Testing seven moments of three qubits

X, Y, Z are Pauli matrices. Does any state have these means?
  (a) ⟨X₃⟩ = 0.7, ⟨Z₁⟩ = −0.7, ⟨X₁Z₂⟩ = −0.3, ⟨X₂X₃⟩ = 0.9, ⟨Y₁Y₂⟩ = 0, ⟨Z₁X₃⟩ = −0.4, ⟨Y₁Y₂X₃⟩ = −0.1
  (b) ⟨X₃⟩ = 0.4, ⟨Z₁⟩ = 0, ⟨X₁Z₂⟩ = −0.9, ⟨X₂X₃⟩ = 0, ⟨Y₁Y₂⟩ = 0.4, ⟨Z₁X₃⟩ = 0.4, ⟨Y₁Y₂X₃⟩ = 0.1
  (c) ⟨X₃⟩ = 0.2, ⟨Z₁⟩ = −0.5, ⟨X₁Z₂⟩ = 0.5, ⟨X₂X₃⟩ = 0.3, ⟨Y₁Y₂⟩ = −0.9, ⟨Z₁X₃⟩ = −0.1, ⟨Y₁Y₂X₃⟩ = 0.1
  (d) ⟨X₃⟩ = −0.5, ⟨Z₁⟩ = −0.2, ⟨X₁Z₂⟩ = 0.4, ⟨X₂X₃⟩ = −0.2, ⟨Y₁Y₂⟩ = −1, ⟨Z₁X₃⟩ = 0.4, ⟨Y₁Y₂X₃⟩ = 0.4

(a) For A = x₁·iY₁Z₃ + x₂·iY₂Z₃ + x₃·iX₁Y₃ + x₄·Y₁Y₃ + x₅·iZ₂Y₃ with real x, every state has ⟨A†A⟩ = xᵀMx ≥ 0. Here Mᵢⱼ is the real part of ⟨Oᵢ†Oⱼ⟩, for the operators O in A:
  M₁₁ = 1; M₁₂ = ⟨Y₁Y₂⟩; M₁₃ = −⟨Z₁X₃⟩; M₁₄ = −⟨X₃⟩; M₁₅ = 0
  M₂₂ = 1; M₂₃ = 0; M₂₄ = −⟨Y₁Y₂X₃⟩; M₂₅ = ⟨X₂X₃⟩
  M₃₃ = 1; M₃₄ = ⟨Z₁⟩; M₃₅ = ⟨X₁Z₂⟩
  M₄₄ = 1; M₄₅ = 0
  M₅₅ = 1
With the given numbers, M = [[1, 0, 0.4, −0.7, 0], [0, 1, 0, 0.1, 0.9], [0.4, 0, 1, −0.7, −0.3], [−0.7, 0.1, −0.7, 1, 0], [0, 0.9, −0.3, 0, 1]]. No principal 2 × 2 minor is negative. Completing squares,
  10xᵀMx = (1/10)(10x₁ + 4x₃ − 7x₄)² + (1/10)(10x₂ + x₄ + 9x₅)² + (3/70)(14x₃ − 7x₄ − 5x₅)² + (1/290)(29x₄ − 24x₅)² − (235/203)x₅².

The squared forms are independent, so a negative coefficient makes xᵀMx negative for some x, and no state has these means. For example, A = 2iY₂Z₃ − iX₁Y₃ − Y₁Y₃ − 2iZ₂Y₃ demands 10 + 4⟨Y₁Y₂X₃⟩ − 8⟨X₂X₃⟩ + 2⟨Z₁⟩ + 4⟨X₁Z₂⟩ ≥ 0, but 10 + 4·(−0.1) − 8·0.9 + 2·(−0.7) + 4·(−0.3) = −0.2.

(b) With the given numbers, M = [[1, 0.4, −0.4, −0.4, 0], [0.4, 1, 0, −0.1, 0], [−0.4, 0, 1, 0, −0.9], [−0.4, −0.1, 0, 1, 0], [0, 0, −0.9, 0, 1]]. Completing squares,
  10xᵀMx = (1/10)(−9x₃ + 10x₅)² + (1/190)(−40x₁ + 19x₃)² + (1/10)(4x₁ + 10x₂ − x₄)² + (9/110)(−4x₁ + 11x₄)² − (278/209)x₁².

No state has these means: A = 2iY₁Z₃ − iY₂Z₃ + 4iX₁Y₃ + Y₁Y₃ + 4iZ₂Y₃ demands 38 − 4⟨Y₁Y₂⟩ − 16⟨Z₁X₃⟩ − 4⟨X₃⟩ + 2⟨Y₁Y₂X₃⟩ − 8⟨X₂X₃⟩ + 8⟨Z₁⟩ + 32⟨X₁Z₂⟩ ≥ 0, but 38 − 4·0.4 − 16·0.4 − 4·0.4 + 2·0.1 + 32·(−0.9) = −0.2.

(c) With the given numbers, M = [[1, −0.9, 0.1, −0.2, 0], [−0.9, 1, 0, −0.1, 0.3], [0.1, 0, 1, −0.5, 0.5], [−0.2, −0.1, −0.5, 1, 0], [0, 0.3, 0.5, 0, 1]]. Completing squares,
  10xᵀMx = (1/10)(3x₂ + 5x₃ + 10x₅)² + (1/10)(10x₁ − 9x₂ + x₃ − 2x₄)² + (1/25)(5x₂ − 3x₃ − 14x₄)² + (1/275)(−81x₃ + 22x₄)² − (185/11)x₃².

No state has these means: A = 2iY₁Z₃ + 2iY₂Z₃ + iX₁Y₃ + Y₁Y₃ − iZ₂Y₃ demands 11 + 8⟨Y₁Y₂⟩ − 4⟨Z₁X₃⟩ − 4⟨X₃⟩ − 4⟨Y₁Y₂X₃⟩ − 4⟨X₂X₃⟩ + 2⟨Z₁⟩ − 2⟨X₁Z₂⟩ ≥ 0, but 11 + 8·(−0.9) − 4·(−0.1) − 4·0.2 − 4·0.1 − 4·0.3 + 2·(−0.5) − 2·0.5 = −0.2.

(d) With the given numbers, M = [[1, −1, −0.4, 0.5, 0], [−1, 1, 0, −0.4, −0.2], [−0.4, 0, 1, −0.2, 0.4], [0.5, −0.4, −0.2, 1, 0], [0, −0.2, 0.4, 0, 1]]. Completing squares,
  10xᵀMx = (2/5)(−x₂ + 2x₃ + 5x₅)² + (1/10)(10x₁ − 10x₂ − 4x₃ + 5x₄)² + (1/30)(2x₂ + 15x₄)² + (2/85)(−8x₂ + 17x₃)² − (104/51)x₂².

No state has these means: A = 2iY₁Z₃ + 2iY₂Z₃ + iX₁Y₃ demands 9 + 8⟨Y₁Y₂⟩ − 4⟨Z₁X₃⟩ ≥ 0, but 9 + 8·(−1) − 4·0.4 = −0.6.